Consistent marginals for the spin-(1, ½, ½) Heisenberg double sawtooth chain

Each cell n ∈ ℤ has spins aₙ, bₙ and cₙ of lengths 1, ½ and ½ (ħ = 1), and

H = Σₙ [aₙ·bₙ + aₙ·cₙ + bₙ·aₙ₊₁ + cₙ·aₙ₊₁ + 0.25 aₙ·aₙ₊₁].

Bound the ground-state energy per cell, e, by requiring a cluster's density matrix to look translation invariant.

Gaps and percentages come from the printed, rounded numbers, unless stated otherwise.

On the consecutive sites a₁, b₁, c₁, a₂, b₂, c₂, a₃ (written a₁…a₃), sharing each term equally among its copies gives

K = (1/2) (a₁·b₁ + a₂·b₂ + a₁·c₁ + a₂·c₂ + b₁·a₂ + b₂·a₃ + c₁·a₂ + c₂·a₃) + (1/8) (a₁·a₂ + a₂·a₃),

whose translates add up to H. The lowest sectors of K begin at −2.557 for total spin 0 (13 multiplets), −2.69262 for 1 (30) and −1.992 for 2 (29). So e ≥ −2.6927 (bounds are verified and rounded outwards). Averaged over translations, the true state has the same reduced density matrix (marginal) on a₁…a₂ and a₂…a₃, and minimizing ⟨K⟩ under that condition raises the bound to −2.6632. To see what matters, each row below requires one more operator to have the same mean on all its copies in the cluster. Each was picked for its gain and simplicity, from up to 13 tried at that step.

operator | copies' means in the previous optimal density matrix | e ≥ | part of the full gain so far | lost if only this row is dropped (from unrounded values)
{bₙ·aₙ, aₙ·cₙ} (anticommutator) | 1.01, 0.65 | −2.6789 | 47% | 35%
{bₙ·aₙ₊₁, aₙ₊₁·cₙ} (anticommutator) | 0.68, 0.96 | −2.6696 | 78% | 35%
{bₙ·aₙ, aₙ·aₙ₊₁} (anticommutator) | −1.260, −1.287 | −2.6694 | 79% | 7%
{aₙ·aₙ₊₁, aₙ₊₁·cₙ} (anticommutator) | −1.298, −1.247 | −2.6656 | 92% | 7%
{aₙ·aₙ₊₁, aₙ₊₁·bₙ} (anticommutator) | −1.283, −1.261 | −2.6655 | 92% | 7%
{cₙ·aₙ, aₙ·aₙ₊₁} (anticommutator) | −1.250, −1.292 | −2.6634 | 99% | 7%

The multipliers of these conditions add terms that cancel between translates. Rounded, they give the certificate

K′ = 0.5 a₁·b₁ + 0.5 a₂·b₂ + 0.5 a₁·c₁ + 0.5 a₂·c₂ + 0.5 b₁·a₂ + 0.5 b₂·a₃ + 0.5 c₁·a₂ + 0.5 c₂·a₃ + 0.125 a₁·a₂ + 0.125 a₂·a₃ + 0.1 {b₁·a₁, a₁·c₁} − 0.1 {b₂·a₂, a₂·c₂} − 0.1 {b₁·a₂, a₂·c₁} + 0.1 {b₂·a₃, a₃·c₂} + 0.1 {b₁·a₁, a₁·a₂} − 0.1 {b₂·a₂, a₂·a₃} − 0.1 {a₁·a₂, a₂·c₁} + 0.1 {a₂·a₃, a₃·c₂} − 0.1 {a₁·a₂, a₂·b₁} + 0.1 {a₂·a₃, a₃·b₂} + 0.1 {c₁·a₁, a₁·a₂} − 0.1 {c₂·a₂, a₂·a₃}.

The lowest sectors of K′ begin at −2.579 for total spin 0, −2.66362 for 1 and −2.245 for 2. So e ≥ −2.6637. The last row's −2.6634 uses the multipliers before rounding, and the full −2.6632 uses all the conditions, in separate certificates.

Matrix-product states of bond dimension χ give e ≤ −2.307 (χ = 2), −2.588 (χ = 4), −2.622 (χ = 8) and −2.623 (χ = 16 to 32). The best product state found has −1.750, so the correlation energy is about 0.873. The table's three lower bounds impose no condition, equal means for the terms of H, and equal marginals. The gap from the third to −2.623 is given relative to the correlation energy.

best cluster tried of each length | states | no condition | terms of H | marginals | gap | time
a₁…a₂ | 36 | −2.75 | −2.75 | −2.75 | 15% | 0.07 s
a₁…b₂ | 72 | −2.848 | −2.75 | −2.75 | 15% | 0.09 s
a₁…c₂ | 144 | −2.75 | −2.75 | −2.75 | 15% | 0.06 s
a₁…a₃ | 432 | −2.6927 | −2.665 | −2.6632 | 4.6% | 0.1 s
a₁…b₃ | 864 | −2.761 | −2.665 | −2.663 | 4.6% | 0.2 s
a₁…c₃ | 1728 | −2.6925 | −2.664 | −2.663 | 4.6% | 0.4 s
a₁…a₄ | 5184 | −2.668 | −2.641 | −2.639 | 1.8% | 4 s

Hence −2.639 ≤ e ≤ −2.623. The lower bound comes from the marginals on a₁…a₄, by a separate certificate that is not printed. On a₁…a₄, operators outside H close 11% of the gap left at −2.641.

uncertified mean (a selection) | optimum on 7 spins | on 10 | trial state
aₙ·bₙ | −0.716 | −0.706 | −0.698
aₙ·cₙ | −0.716 | −0.706 | −0.698
bₙ·aₙ₊₁ | −0.716 | −0.706 | −0.698
cₙ·aₙ₊₁ | −0.716 | −0.706 | −0.698
aₙ·aₙ₊₁ | 0.805 | 0.741 | 0.676
{bₙ·aₙ, aₙ·cₙ} | 0.736 | 0.669 | 0.601
{bₙ·aₙ₊₁, aₙ₊₁·cₙ} | 0.736 | 0.669 | 0.601
{bₙ·aₙ, aₙ·aₙ₊₁} | −1.261 | −1.184 | −1.108

The optimum has entropy 1.58 bits on a₁…a₃ but 2.07 on a₁…a₂, a drop that no translation-invariant state can have. On a₁…a₄ the drop is 0.55 bits.

With coefficient g on O = aₙ·aₙ₊₁, equal marginals within a₁…c₃ and freshly optimized trial states with χ ≤ 16 give:

g | e ≥ | e ≤ | product state | gap | ⟨O⟩ at the optimum | in the trial state
0.125 | −2.766 | −2.711 | −1.875 | 6.6% | 0.840 | 0.717
0.25 | −2.663 | −2.623 | −1.750 | 4.6% | 0.806 | 0.676
0.375 | −2.565 | −2.542 | −1.625 | 2.5% | 0.759 | 0.622
0.5 | −2.4740 | −2.4690 | −1.5000 | 0.52% | 0.688 | 0.550
0.75 | −2.3692 | −2.3593 | −1.4167 | 1.1% | 0.253 | 0.297